Four estimates tested against bounds for Rydberg atoms with blockade on an open chain of four sites

The bonds ⟨ij⟩ are 1–2, 2–3, 3–4. Each atom is 0 or 1 (excited, at energy δ), and bonded atoms are never both excited. Each allowed flip has amplitude −g. On which side of the lowest eigenvalue E₀ do the usual estimates from three moments of a state φ fall?
  (a) g = 1; δ = 1; φ is spread over all configurations
  (b) g = 1; δ = 4; φ is built from a configuration of lowest energy
  (c) g = 1; δ = −1 on sites 1, 4 and 0 elsewhere; φ is built from a configuration of lowest energy

Bounds are rounded outwards (lower ones down, upper ones up), while estimates and Ritz values are rounded to the nearest. Percentages come from the rounded numbers as printed.

(a) No off-diagonal element is positive, so by Perron–Frobenius some ground state is nonnegative and has every symmetry. Up to the site permutation (1 4)(2 3), the amplitudes (with their weights) are ψ₁ on 0000 (1), ψ₂ on 1000 (2), ψ₃ on 0100 (2), ψ₄ on 1010 (2), ψ₅ on 1001 (1). The weight w counts the configurations that share an amplitude. H is symmetric for the squared norm Σ wψ², and ⟨H⟩ = Σ wψ(Hψ)/Σ wψ². On the amplitudes, H acts as
  (Hψ)₁ = −2ψ₂ − 2ψ₃
  (Hψ)₂ = −ψ₁ + ψ₂ − ψ₄ − ψ₅
  (Hψ)₃ = −ψ₁ + ψ₃ − ψ₄
  (Hψ)₄ = −ψ₂ − ψ₃ + 2ψ₄
  (Hψ)₅ = −2ψ₂ + 2ψ₅

φ = (1, 1, 1, 1, 1) has Hφ = (−4, −2, −1, 0, 0) and H²φ = (6, 2, 3, 3, 4). Its means of H, H² and H³ are −10/8, 26/8, −38/8, so its energy is η = −5/4, with variance σ² = 27/16 and third central moment κ = 113/32. In the span of φ and Hφ, the Ritz values are η + y ± √(y² + σ²) with y = κ/(2σ²), here −11/54 ± √(12769/11664 + 27/16) ≈ −1.872, 1.464, and φ's squared overlap with the lower state is p = [1 + y/√(y² + σ²)]/2 ≈ 0.814.

For any positive ψ, the lowest level is a weighted average of the entry-by-entry ratios Hψ/ψ, as the overlap of ψ with that nonnegative ground state shows. So the least ratio is a lower bound (Barta), while ⟨H⟩ is an upper bound. ψ = (44, 23, 19, 11, 12) gives Hψ = (−84, −44, −36, −20, −22), with ratios of about −1.91, −1.91, −1.89, −1.82, −1.83. The least gives E₀ ≥ −44/23 ≥ −1.9131, and ⟨H⟩ = (−3696 − 2024 − 1368 − 440 − 264)/(1936 + 1058 + 722 + 242 + 144) = −3896/2051 ≤ −1.8995.

Hence −1.9131 ≤ E₀ ≤ −1.8995, a gap of 0.72% of the trial energy's depth below the best unsymmetrized configuration (at 0). Numerically (uncertified) E₀ ≈ −1.8997, so the lower bound has 99% of the slack.

Set against that enclosure, the estimates from φ (with the Ritz values and p unrounded) are
  Weinstein, η − σ: −2.549, below E₀
  Temple, η − σ²/(β − η) with the upper Ritz value for β: −1.872, above E₀
  Davidson, which multiplies the lower Ritz value's gain on η by 2 − p: −1.988, below E₀
  connected moments, η − σ⁴/κ: −2.056, below E₀
Temple's formula has returned the lower Ritz value, an upper bound: it needs a β that is at most the second level.

(b) Now
  (Hψ)₁ = −2ψ₂ − 2ψ₃
  (Hψ)₂ = −ψ₁ + 4ψ₂ − ψ₄ − ψ₅
  (Hψ)₃ = −ψ₁ + 4ψ₃ − ψ₄
  (Hψ)₄ = −ψ₂ − ψ₃ + 8ψ₄
  (Hψ)₅ = −2ψ₂ + 8ψ₅

φ = (1, 0, 0, 0, 0) has Hφ = (0, −1, −1, 0, 0) and H²φ = (4, −4, −4, 2, 2). Its means of H, H² and H³ are 0, 4, 16, so η = 0, with σ² = 4 and κ = 16. The Ritz values are 2 ± √(4 + 4) ≈ −0.828, 4.828, and p ≈ 0.854.

ψ = (51, 12, 11, 3, 3) gives Hψ = (−46, −9, −10, 1, 0), with ratios of about −0.90, −0.75, −0.91, 0.33, 0. The least gives E₀ ≥ −10/11 ≥ −0.9091, and ⟨H⟩ = (−2346 − 216 − 220 + 6)/(2601 + 288 + 242 + 18 + 9) = −1388/1579 ≤ −0.8790.

Hence −0.9091 ≤ E₀ ≤ −0.8790, a gap of 3.4% of the trial energy's depth below the best unsymmetrized configuration (at 0). Numerically E₀ ≈ −0.8810, so the lower bound has 93% of the slack.

Set against that enclosure, the estimates from φ (with the Ritz values and p unrounded) are
  Weinstein: −2.000, below E₀
  Temple: −0.828, above E₀
  Davidson: −0.950, below E₀
  connected moments: −1.000, below E₀

(c) Now
  (Hψ)₁ = −2ψ₂ − 2ψ₃
  (Hψ)₂ = −ψ₁ − ψ₂ − ψ₄ − ψ₅
  (Hψ)₃ = −ψ₁ − ψ₄
  (Hψ)₄ = −ψ₂ − ψ₃ − ψ₄
  (Hψ)₅ = −2ψ₂ − 2ψ₅

φ = (0, 0, 0, 0, 1) has Hφ = (0, −1, 0, 0, −2) and H²φ = (2, 3, 0, 1, 6). Its means of H, H² and H³ are −2, 6, −18, so η = −2, with σ² = 2 and κ = 2. The Ritz values are −3/2 ± √(1/4 + 2) ≈ −3.000, 0.000, and p ≈ 0.667.

ψ = (23, 30, 11, 16, 38) gives Hψ = (−82, −107, −39, −57, −136), with ratios of about −3.57, −3.57, −3.55, −3.56, −3.58. The least gives E₀ ≥ −68/19 ≥ −3.5790, and ⟨H⟩ = (−1886 − 6420 − 858 − 1824 − 5168)/(529 + 1800 + 242 + 512 + 1444) ≤ −3.5688.

Hence −3.5790 ≤ E₀ ≤ −3.5688, a gap of 0.65% of the trial energy's depth below the best unsymmetrized configuration (at −2). Numerically E₀ ≈ −3.56885, so the lower bound has over 99% of the slack.

Set against that enclosure, the estimates from φ (with the Ritz values and p unrounded) are
  Weinstein: −3.414, above E₀
  Temple: −3.000, above E₀
  Davidson: −3.333, above E₀
  connected moments: −4.000, below E₀
Weinstein's interval η ± σ always holds some level, but here not the lowest.